Casimir bounds for Ni₁₂ as a tube of 4 stacked triangles

All 12 sites are Ni²⁺ (s = 1). H = Σ J Sᵢ·Sⱼ over 21 bonds (model values, cm⁻¹):
J = 20 on 1–2, 1–3, 2–3, 4–5, 4–6, 5–6, 7–8, 7–9, 8–9, 10–11, 10–12, 11–12
J = 4 on 1–4, 2–5, 3–6, 4–7, 5–8, 6–9, 7–10, 8–11, 9–12
Bound E₀, the lowest of its 531,441 energies, by splitting H into solvable pieces.

Bounds are rounded outwards (lower ones down, upper ones up). Gaps, the slack and its shares come from the printed numbers.

If H is a sum of pieces, E₀ is at least the sum of their lowest eigenvalues. S(A) sums the spins on the sites A, so S(A)² = Σ s(s+1) + 2Σ Sᵢ·Sⱼ. Two such spins of sizes a and b, coupled to c (written a ⊗ b → c), have S(A)·S(B) = [c(c+1) − a(a+1) − b(b+1)]/2. Images are under the 12 symmetries generated by (2 3)(5 6)(8 9)(11 12), (1 2)(4 5)(7 8)(10 11) and (1 10)(2 11)(3 12)(4 7)(5 8)(6 9).

Minimizing each bond, E₀ ≥ −12×20×1×(1 + 1) − 9×4×1×(1 + 1) = −552. That would need S₄·S(1,5,6,7) = −4×2 = −8, below its minimum −5.

A star is a site with some of its neighbours. A linear program shares the couplings among stars:
  4 S₁·S(2,3,4) ≥ −4×1×(3 + 1) = −16 [6 images]
  2 S₄·S(5,6,7) ≥ −2×1×(3 + 1) = −8; likewise S₅·S(4,6,8), S₆·S(4,5,9), S₇·S(4,8,9), S₈·S(5,7,9) and S₉·S(6,7,8)
  6 S₁·S(2,3) ≥ −6×1×(2 + 1) = −18; likewise S₂·S(1,3), S₃·S(1,2), S₁₀·S(11,12), S₁₁·S(10,12) and S₁₂·S(10,11)
  8 S₄·S(5,6) ≥ −8×1×(2 + 1) = −24; likewise S₅·S(4,6), S₆·S(4,5), S₇·S(8,9), S₈·S(7,9) and S₉·S(7,8)
Pairs in several pieces get their full J: 2×6 + 2×4 = 20 on 1–2; 2×8 + 2×2 = 20 on 4–5; 2×2 = 4 on 4–7 (and pairs equivalent by symmetry). So E₀ ≥ −6×16 − 6×8 − 6×18 − 6×24 = −396. No weights do better: ⟨Sᵢ·Sⱼ⟩ = −1.5 on 1–2, 1–3, 2–3, 4–5, 4–6, 5–6, 7–8, 7–9, 8–9, 10–11, 10–12, 11–12; −1 on 1–4, 2–5, 3–6, 4–7, 5–8, 6–9, 7–10, 8–11, 9–12 obeys all such inequalities at this energy. But it makes S(1,2,3)² = 6 + 2×(−3×1.5) = −3, below its minimum 0.

Adding triangles:
  2 S₄·S(1,5,6,7) ≥ −2×1×(4 + 1) = −10 [6 images]
  2 S₁·S(2,3,4) ≥ −2×1×(3 + 1) = −8 [6 images]
  8 S(1,2,3)² ≥ 0; likewise S(10,11,12)²
  8 S(4,5,6)² ≥ 0; likewise S(7,8,9)²
Pairs in several pieces get their full J: 16 + 2×2 = 20 on 1–2, 4–5; 2×2 = 4 on 1–4, 4–7 (and pairs equivalent by symmetry). Subtract the squares' s(s+1) terms, 96×2 = 192. So E₀ ≥ −6×10 − 6×8 − 192 = −300. Bicliques such as S(1,5)·S(2,4) gain nothing.

S(A)², S(B)² and S(A)·S(B) commute, so mixed pieces are solvable too, bonded or not:
  −1.5 S(1,2,3)·S(4,5,6) + 6.5 S(1,2,3)² + 4.25 S(4,5,6)² is least at 0 ⊗ 0 → 0: −1.5×0 + 6.5×0 + 4.25×0 = 0 [2 images]
  −0.5 S(1,8,9)·S(4,5,6) + 0.75 S(4,5,6)² is least at 3 ⊗ 1 → 4: −0.5×3 + 0.75×2 = 0 [6 images]
  3 S₄·S(1,5,6,7) + 0.5 S(1,5,6,7)² is least at 1 ⊗ 3 → 2: 3×(−4) + 0.5×12 = −6 [6 images]
  3 S₁·S(2,3,4) + 0.5 S(2,3,4)² is least at 1 ⊗ 3 → 2: 3×(−4) + 0.5×12 = −6 [6 images]
  −S₁·S₇ ≥ −1×1 = −1; likewise S₂·S₈, S₃·S₉, S₄·S₁₀, S₅·S₁₁ and S₆·S₁₂
Pairs in several pieces get their full J: 13 + 2×3 + 1 = 20 on 1–2; 2×3 − 0.5 − 1.5 = 4 on 1–4; 2×1 − 0.5 − 1.5 = 0 on 1–5; 1 − 1 = 0 on 1–7; 8.5 + 2×3 + 3×1.5 + 1 = 20 on 4–5; 2×3 − 4×0.5 = 4 on 4–7; 2×1 − 4×0.5 = 0 on 4–8 (and pairs equivalent by symmetry). Subtract the squares' s(s+1) terms, 99×2 = 198. So E₀ ≥ −6×6 − 6×6 − 6×1 − 198 = −276.

Any state's mean energy bounds E₀ from above. A collinear state with 2, 3, 4, 8, 9, 10 down frustrates 2–3, 5–6, 8–9, 11–12 and gives −8×20 − 9×4 + 4×20 = −116. In a coupled state Sᵢ acts as gᵢS(A) (projection theorem), with g = 1 at first. Joining A to B adds the energy K times the product S(A)·S(B), where K = Σ J gᵢgⱼ over the bonds between them:
  S₇ with S₉, 1 ⊗ 1 → 1: product (2 − 2 − 2)/2 = −1, K = 20, energy −20; g scales by 1/2 and 1/2.
  S₁₀ with S₁₁, 1 ⊗ 1 → 1: product (2 − 2 − 2)/2 = −1, K = 20, energy −20; g scales by 1/2 and 1/2.
  S₄ with S₅, 1 ⊗ 1 → 1: product (2 − 2 − 2)/2 = −1, K = 20, energy −20; g scales by 1/2 and 1/2.
  S(7,9) with S₈, 1 ⊗ 1 → 0: product (0 − 2 − 2)/2 = −2, K = 2×20×(1/2) = 20, energy −40.
  S₁ with S₃, 1 ⊗ 1 → 1: product (2 − 2 − 2)/2 = −1, K = 20, energy −20; g scales by 1/2 and 1/2.
  S(1,3) with S₂, 1 ⊗ 1 → 0: product (0 − 2 − 2)/2 = −2, K = 2×20×(1/2) = 20, energy −40.
  S(10,11) with S₁₂, 1 ⊗ 1 → 0: product (0 − 2 − 2)/2 = −2, K = 2×20×(1/2) = 20, energy −40.
  S(4,5) with S₆, 1 ⊗ 1 → 0: product (0 − 2 − 2)/2 = −2, K = 2×20×(1/2) = 20, energy −40.
So E₀ ≤ −4×20 − 4×40 = −240, with S = 0.

method | certified E₀ | relative gap to −247.91
21 bonds | ≥ −552.00 | 123%
+ 90 stars | ≥ −396.00 | 60%
+ 4 triangles | ≥ −300.00 | 21%
+ 9 bicliques | ≥ −300.00 | 21%
26 pieces as above | ≥ −276.00 | 11%
SDP, ⟨O†O⟩ ≥ 0 for O linear in the spins (10 moments, <0.1 s) | ≥ −312.01 | 26%
SDP, O quadratic (232 moments, 0.2 s) | ≥ −253.67 | 2.3%
collinear | ≤ −116.00 | 53%
coupled | ≤ −240.00 | 3.2%
matrix-product state (80 multiplets kept, S = 0, 0.8 s) | ≤ −247.91 | 0

Uncertified ⟨Sᵢ·Sⱼ⟩, averaged over images, in the matrix-product state (coupled state in brackets): −0.975 (−1.000) on 1–2, −0.461 (0.000) on 1–4, −0.952 (−1.000) on 4–5, −0.460 (0.000) on 4–7. The last split's slack, −247.91 + 276 = 28.09, divides among its pieces by how far their means in that state (from unrounded correlations) exceed their minima:
piece | mean | minimum | share with images
3 S₄·S(1,5,6,7) + 0.5 S(1,5,6,7)² | −4.47 | −6 | 33%
3 S₁·S(2,3,4) + 0.5 S(2,3,4)² | −4.8 | −6 | 26%
−S₁·S₇ | −0.14 | −1 | 18%
−1.5 S(1,2,3)·S(4,5,6) + 6.5 S(1,2,3)² + 4.25 S(4,5,6)² | 2.4 | 0 | 17%
−0.5 S(1,8,9)·S(4,5,6) + 0.75 S(4,5,6)² | 0.28 | 0 | 6%